Bosons with frustrated hopping on the triangular lattice at filling 1

Each site of the infinite triangular lattice holds any number of bosons, n = b†b. A site has 6 neighbours.
H = Σ_⟨ij⟩ K_ij + Σ u_i, with K_ij = b_i†b_j + h.c. and u = 4n(n − 1).
Bound e, the lowest energy per site at mean density ⟨n⟩ = 1.

Bounds and percentage ranges are rounded outwards (lower ends down, upper ends up). Gaps and other percentages come from the printed numbers.

Anderson's bound writes H as a sum of overlapping cluster Hamiltonians h, each at least its lowest level. Single bonds need no chemical potential here. Each h conserves N = Σ n, so small N can be diagonalized (levels at or near the minimum are rounded down, to certified floors). For the tail of large N, h is bounded by a sum of one-site floors, since ±K_ij ≤ n_i + n_j.
A bond has h = K₁₂ + (1/6)(u₁ + u₂). On |0, 2⟩, |1, 1⟩, |2, 0⟩ it is [4/3, √2, 0; √2, 0, √2; 0, √2, 4/3]. For N = 0…3 the lowest levels are 0, −1, −1.4416, −1.239. For whole n the floor is (2/3)n² − (5/3)n ≥ 0.6n − 28/15 on each end, so h ≥ 0.6N − 56/15, which is at least −1.3334 from N = 4 on. So e ≥ 3 × (−1.4416) ≥ −4.325.

Trial states bound e from above. The best Gutzwiller product of one-site states that was found has probabilities P(0), P(1), … ≈ 0.160, 0.687, 0.147, 0.006, <0.001, … with |⟨b⟩| = 0.83; its phases are optimized over a 3-site cell. From its unrounded amplitudes, on-site energy 1.3269 and hopping −2.0867 give e ≤ −0.759. Products of clusters of 2 sites, holding 1/6 of the bonds, give −0.785. Those of 3 sites, holding 1/3 of the bonds, give −0.808.

In the table, a cluster's bonds first have equal weights within a class, each with its share of its ends. Then each u, n and bond gets its own weight. The chemical potential is optimized for every entry. Sectors up to the listed N are certified one by one. Gaps from the reweighted bounds to −0.808 are relative to T = 2.05, the size of the hopping energy in the cluster product.
clusters | sites | N ≤ | states in the largest sector | e ≥ (equal) | e ≥ (reweighted) | gap | seconds
bonds | 2 | 24 | 25 | −4.325 | −4.325 | 172% | 0.1
pairs of adjacent bonds | 3 | 7 | 36 | −3.930 | −3.908 | 151% | 0.1
triangles | 3 | 7 | 36 | −1.762 | −1.762 | 47% | 0.04
two triangles on one bond | 4 | 10 | 286 | −1.943 | −1.560 | 37% | 0.7

Once averaged over the lattice's symmetries, a state has the same ⟨n⟩, ⟨u⟩ and ⟨K⟩ throughout each class, and reweighting exploits that. The optimum of the equally weighted two triangles on one bond has these uncertified averages:
part | averages | its best share of the class's u or K
α: 2 sites of degree 2 | ⟨n⟩ = 1.06, ⟨u⟩ = 1.68 | 0.27
β: 2 sites of degree 3 | ⟨n⟩ = 0.96, ⟨u⟩ = 0.77 | 0.73
4 bonds α–β | ⟨K⟩ = −1.47 | 0.67
1 bond β–β | ⟨K⟩ = 0.76 | 0.33
After reweighting, ⟨u⟩ = 0.71 on sites and ⟨K⟩ = −0.76 on bonds. Leaving the weights of n, of u or of the bonds unoptimized gives −1.565, −1.570 or −1.824. With all weights free, also making equivalent sites agree on every P(n) up to n = 4 adds nothing visible. At the reweighted optimum (−1.560) the 4-site cluster has N = 4, and P(n) ≈ 0.085, 0.834, 0.077, 0.004, <0.001, … on a site of degree 3, against 0.150, 0.707, 0.138, 0.005, <0.001, … in the cluster product. Thus −1.560 ≤ e ≤ −0.808, and the Gutzwiller bound is too high by 2.3% to 40% of T.

With the hopping scaled by s, using reweighted two triangles on one bond:
s | e ≥ | Gutzwiller e ≤ | its largest |⟨b⟩|
1/4 | −0.160 | 0.000 | 0
1/2 | −0.533 | −0.008 | 0.37
3/4 | −1.016 | −0.289 | 0.73
5/4 | −2.145 | −1.314 | 0.88
3/2 | −2.759 | −1.917 | 0.91
2 | −4.049 | −3.205 | 0.94
As e is concave in s, the true hopping energy at s = 1 is at least (−4.049 + 0.808)/1 = −3.241 and at most (−0.808 + 0.16)/0.75 = −0.864.